Two unequal rooms joined by two doors

The hard box 0 < x < 9, 0 < y < 8 has a thin hard wall at x = 5, open for 0 < y < 2 and 5 < y < 8. Bound the lowest levels of the continuum −∇².

Bounds, including those on the lowest level's shift, are rounded outwards (lower ones down, upper ones up). Gaps, percentages and the shift come from the printed numbers.

Without the wall, the first levels are 145π²/5184 = 0.2761 and 337π²/5184 = 0.6416. With the doors shut, the first is 89π²/1600 = 0.5490. At energy E, the mode sin qy with q = mπ/8 has κ = √(q² − E), and with unit value at the wall and zero at both ends, its slope drops there by D = κ(coth 5κ + coth 4κ).

Weinstein's method lowers the levels by relaxing ψ = 0 on the wall to the single condition ∫gψ dy = 0. Take g = 5 on (2, 2.25), 3 on (2.25, 4.75) and 12 on (4.75, 5), so that G = ∫g sin qy dy = [5 cos(2q) − 2 cos(9q/4) + 9 cos(19q/4) − 12 cos(5q)]/q. At E = 0.508:

m | κ | D | G | G²/D ≤
1 | 0.5948i | −4.139 | 10.8133 | −28.25
2 | 0.32992 | 0.7359 | 1.773 | 4.28
3 | 0.9380 | 1.877 | −5.009 | 13.37
4 | 1.400 | 2.800 | 0.186 | 0.02
5 | 1.8296 | 3.659 | −0.420 | 0.05
6 | 2.246 | 4.492 | −3.328 | 2.47
7 | 2.655 | 5.310 | 1.779 | 0.60
8 | 3.0597 | 6.119 | 2.935 | 1.41
9 | 3.4617 | 6.923 | −1.444 | 0.31
10 | 3.862 | 7.724 | 0.510 | 0.04

The later terms add at most 5.05, for a total of at most −0.65. A negative total means that the constraint removes the one level below E, so λ₁ ≥ 0.508. From above, let ψ solve −∇²ψ = Eψ in each room. Across the doors it is piecewise linear, with 0 at the ends and 1 at 1, 1 at 1.5, 3 at 5.5 and 3 at 6.5. Its transform is F = [sin(q) + 2 sin(3q/2) − 2 sin(2q) − 6 sin(5q) + 6 sin(11q/2) + 2 sin(13q/2)]/q². At E = 0.516:

m | κ | D | F | F²D ≤
1 | 0.601488i | −5.121 | 4.1261 | −87.18
2 | 0.3176 | 0.7172 | −4.204 | 12.68
3 | 0.9338 | 1.869 | 4.971 | 46.19
4 | 1.397 | 2.794 | −0.307 | 0.27
5 | 1.8274 | 3.655 | −0.122 | 0.06
6 | 2.244 | 4.488 | 1.665 | 12.45
7 | 2.6534 | 5.307 | −0.4948 | 1.30
8 | 3.0584 | 6.117 | −0.608 | 2.27
9 | 3.4605 | 6.921 | 0.301 | 0.63
10 | 3.8607 | 7.721 | −0.302 | 0.71

The later terms add at most 10.30, for a total of at most −0.32. This has the sign of ∫|∇ψ|² − Eψ², so λ₁ ≤ 0.516. With several functions of each kind the sums become matrices, whose negative eigenvalues count the levels. The first row below starts afresh, with a constant g on each piece of wall and a single hat function in each door, and later rows subdivide these, most finely near the wall's tips.

functions g, ψ | λ₁ | λ₂ | λ₃ | λ₄ | λ₁'s gap/shift | time
1, 2 | 0.497 to 0.526 | 0.680 to 0.728 | 0.803 to 0.937 | 1.106 to 1.147 | 78% | 0.1 s
6, 6 | 0.5100 to 0.5140 | 0.7087 to 0.7133 | 0.9086 to 0.9179 | 1.133 to 1.138 | 11% | 0.1 s
12, 13 | 0.51124 to 0.51221 | 0.7100 to 0.7112 | 0.9115 to 0.9138 | 1.134 to 1.136 | 2.6% | 0.2 s
24, 28 | 0.511632 to 0.511713 | 0.7105 to 0.7107 | 0.9124 to 0.9127 | 1.134 to 1.135 | 0.22% | 0.3 s

The shift of λ₁ from the shut room is 0.03728 to 0.03737, and the table divides by the first. That is 14% of what removing the wall would give, with 63% of it open.